Local energies of the spin-1 Ising chain with a field along x and a field along z

Each site n ∈ ℤ has a spin Sₙ of length 1 (ħ = 1), and

H = Σₙ [SᶻₙSᶻₙ₊₁ − 2 (Sˣₙ + Sᶻₙ)].

Bound the ground-state energy per site, e, by Barta's inequality with Jastrow functions.

Bounds are rounded outwards (lower ones down, upper ones and ⟨H⟩ up), but a fraction's decimal after ≈ is rounded to the nearest. Gaps come from the printed bounds.

No off-diagonal element in the z basis is positive. The ground state is then nonnegative, so for any ψ > 0, e is an average of the local energy Hψ/ψ per site over configurations, and at least its minimum. For spins of length s and z component m, put ψ = φ Π √binomial(2s, s + m). A step from m to m ± 1 then contributes s ∓ m in place of a square root. In patterns, +, 0 and − are m = 1, 0 and −1.

For φ = 1 the local energy is −3 on the repeated pattern +, −2 on 0, 1 on −, −1 on 0−, −8/3 on +00 and −2.75 on ++00, and a search of all patterns finds nothing lower than −3.

For φ = Πₙ u^(Sᶻₙ) v^((Sᶻₙ)²), lowering Sᶻₙ multiplies φ by u⁻¹ v^(−2Sᶻₙ + 1) (with the values before the move).

pattern | local energy | at u = 7/5, v = 7/6
+ | −1 − 2u⁻¹v⁻¹ | −2.2245
0 | −u⁻¹v − uv | −2.4667
− | 3 − 2uv⁻¹ | 0.6000
+0 | −1 − u⁻¹v⁻¹ − 0.5(u⁻¹v + uv) | −2.8456
+− | −1 − u⁻¹v⁻¹ − uv⁻¹ | −2.8122
+0+− | −1 − u⁻¹v⁻¹ − 0.25(u⁻¹v + uv) − 0.5uv⁻¹ | −2.8289

Each piece of the local energy depends on at most two consecutive spins, so a configuration is a path through overlapping words, and the lowest is a cycle. The table shows a few, including the lowest from a search of them all, the pattern +0, so e ≥ −4183/1470 ≈ −2.8456. In units of 1/1470, the pieces that depend on a word's last spin and on none later add up to −3270 on ++, −3626 on +0, −2058 on +−, −4740 on 0+, −3626 on 00, −588 on 0−, −6210 on −+, −3626 on −0, 882 on −−. With V equal to 0 on +, −557 on 0, −2027 on −, adding V(word without its first spin) − V(word without its last) brings each to −4183 or more.

For φ = Πₙ u^(Sᶻₙ) v^((Sᶻₙ)²) w^(SᶻₙSᶻₙ₊₁), lowering Sᶻₙ multiplies φ by u⁻¹ v^(−2Sᶻₙ + 1) w^(−Sᶻₙ₋₁ − Sᶻₙ₊₁).

pattern | local energy | at u = 17/9, v = 25/24, w = 13/16
+ | −1 − 2u⁻¹v⁻¹w⁻² | −2.5397
0 | −u⁻¹v − uv | −2.5191
− | 3 − 2uv⁻¹w⁻² | −2.4936
+0 | −1 − u⁻¹v⁻¹ − 0.5(u⁻¹vw⁻² + uvw²) | −2.5754
+− | −1 − u⁻¹v⁻¹w² − uv⁻¹w² | −2.5326
++0 | −1 − (4/3)u⁻¹v⁻¹w⁻¹ − (1/3)(u⁻¹vw⁻² + uvw²) | −2.5455
+0+− | −1 − u⁻¹v⁻¹w − 0.25(u⁻¹vw⁻² + uvw²) − 0.5uv⁻¹w² | −2.5451

With words of three spins, the search finds no cycle below the pattern +0, so e ≥ −2.5754.

A matrix-product state of bond dimension 8 gives e ≤ −2.51919. Each row below optimizes one factor for every product of z components of its type. The factors printed above were simplified, so a row of the same type can do better. A gap is the distance to −2.51919 as a fraction of |e| ≈ 2.51919.

products | factors | e ≥ | gap | some lowest patterns | ⟨H⟩ in ψ | time
one site | 2 | −2.838 | 13% | +0, +− | −2.446 | 0.01 s
pairs, distance ≤ 1 | 3 | −2.567 | 1.9% | +, −, +0 | −2.5173 | 0.01 s
pairs, distance ≤ 2 | 4 | −2.534 | 0.59% | +0, +++−, ++00 | −2.51897 | 0.03 s
pairs, distance ≤ 3 | 5 | −2.533 | 0.55% | −, +0, ++0 | −2.51900 | 0.03 s
pairs, distance ≤ 4 | 6 | −2.532 | 0.51% | +0, ++−, ++0++− | not computed | 0.2 s
degree ≤ 4, distance ≤ 2 | 14 | −2.5236 | 0.18% | +, +0, +− | −2.51914 | 0.08 s
degree ≤ 4, distance ≤ 3 | 27 | −2.5205 | 0.052% | +, +0, +− | −2.51918 | 0.4 s

So local energies and that state give −2.5205 ≤ e ≤ −2.51919. The lower bound comes from the optimized factors of the row “degree ≤ 4, distance ≤ 3”, by a separate certificate that is not printed. For comparison, locally translation-invariant density matrices on four spins give e ≥ −2.5204 (0.1 s). Altogether, with those density matrices, −2.5204 ≤ e ≤ −2.51919.